Zero-point isotope shift between ⁷²Ge¹H⁻ and ⁷⁴Ge¹H⁻

The ³Σ⁻ state of ⁷²Ge¹H⁻, not rotating and with electron spin ignored, is modelled in cm⁻¹ on the whole line by

H = −33.243814 d²/dx² + V, V = 21370y² − 2200y³ + 1700y⁴ − 400y⁵, y = 1 − e⁻ˣ < 1.

Here x = 1.4(r − 1.628) for a bond length r in Å, and the reduced mass 0.9938978 u gives the kinetic coefficient K = 33.243814. V was fitted to CCSD(T)/def2-TZVPPD energies from 1.33 to 2.27 Å (rms error 5 cm⁻¹ about its unrounded minimum) and made to keep a single well outside that range; the rounded numbers define H.

For ⁷⁴Ge¹H⁻ (reduced mass 0.99426938 u) V is the same and K = 33.23139. With E(K) the lowest eigenvalue, bound Δ = E(33.243814) − E(33.23139), and the rms spread of r in ⁷²Ge¹H⁻. All claims are about this model, not about experiment.

Bounds, including derived ones and any figure marked "at least", are rounded outwards (lower ones down, upper ones up). Percentages of Δ come from the printed bounds, and ⟨V⟩ is the printed upper bound less the kinetic energy.

Sturm's theorem gives V ≥ 20470y², a Morse curve, so at each K used below

E(K) ≥ √(20470K) − K/4.

This is 816.6 for ⁷²Ge¹H⁻ and 816.4 for ⁷⁴Ge¹H⁻. The state exp(−px − be⁻ˣ) has kinetic energy Kp/2. For ⁷²Ge¹H⁻, p = 24.92 and b = 25.5 give 414.218 and ⟨V⟩ ≈ 421.236, so E ≤ 835.454, with energy variance 303.4. For ⁷⁴Ge¹H⁻, p = 24.92 and b = 25.5 give 414.063 and ⟨V⟩ ≈ 421.236, so E ≤ 835.299, with energy variance 304.3. From V ≥ 20400y², the next levels are at least 2395 and 2395. Temple's inequality subtracts 303.4/1559.5 and 304.3/1559.7, leaving the lower bounds 835.259 and 835.103.

Subtracting gives −19 ≤ Δ ≤ 20 with the Morse bound, which does not even fix the sign. But H is linear in K, so E(K) is concave, and the slope Δ/0.012424 lies between those of chords reaching a distance h further out on either side, to fictitious masses. Errors in E are then multiplied by 0.012424/h, while curvature costs more as h grows. With h = 20, the Morse formula gives E(53.243814) ≥ 1030.6 and E(13.23139) ≥ 517.1, so

(1030.6 − 835.454)/20 ≤ Δ/0.012424 ≤ (835.299 − 517.1)/20, or 0.121 ≤ Δ ≤ 0.198.

The table repeats this with three grades of bound on E, each also calculated at the fictitious masses. The last multiplies the trial state by a sextic in y (5 ms per mass), which gives [835.401831, 835.401842] and [835.247113, 835.247124] for the two real ones.

Δ from | Morse | Temple | Temple, 7 functions
subtraction | [−19, 20] | [−0.04, 0.36] | [0.154707, 0.154729]
h = 20 | [0.121, 0.198] | [0.136, 0.191] | [0.136, 0.191]
h = 5 | [0.09, 0.21] | [0.148, 0.162] | [0.149, 0.162]
h = 1 | [−0.09, 0.39] | [0.1509, 0.1583] | [0.1535, 0.1560]
h = 0.3 | [−0.7, 1.0] | [0.146, 0.164] | [0.15434, 0.15510]
h = 0.07 | [−3.3, 3.5] | [0.120, 0.191] | [0.15461, 0.15482]

With the Morse bound, chords at h = 20 narrow the width from 25200% of Δ to 50%. With Temple's, chords at h = 1 narrow the width from 259% of Δ to 4.8%. With 7 functions, subtraction (0.014% of Δ) beats the best chords (0.14%, at h = 0.07). The table's best ends give 0.154707 ≤ Δ ≤ 0.154729 cm⁻¹. The harmonic rule √21370·(√33.243814 − √33.23139) = 0.157514 is too high by at least 0.0027; less the Morse term 0.012424/4 it is 0.154408, too low by at least 0.00029.

The slope dE/dK is ⟨−d²/dx²⟩. Chords to K = 33.243814 ± 0.03, with 11 functions, put it between 12.4491 and 12.4549, so Heisenberg's inequality gives Var x ≥ 1/(4·12.4549). In the other direction, the sum rule Σₙ(Eₙ − E₀)|x₀ₙ|² = 33.243814 gives Var x ≤ 33.243814/(E₁ − E₀). From V ≥ 20400y², E₂ ≥ 3909, and Lehmann's method with 10 functions proves E₁ − E₀ ≥ 1615.5. Dividing by the scale 1.4 Å⁻¹, the rms spread of r in ⁷²Ge¹H⁻ lies in [10.11, 10.25] pm. A grid solution has 10.18 pm, with 2.5% of the sum rule beyond n = 1 (both uncertified). The harmonic value 10.0308 pm is too low by at least 0.079 pm.

Gaps and ratios use the printed bounds unless stated. Intermediate decimals and uncertified values are each rounded from full precision.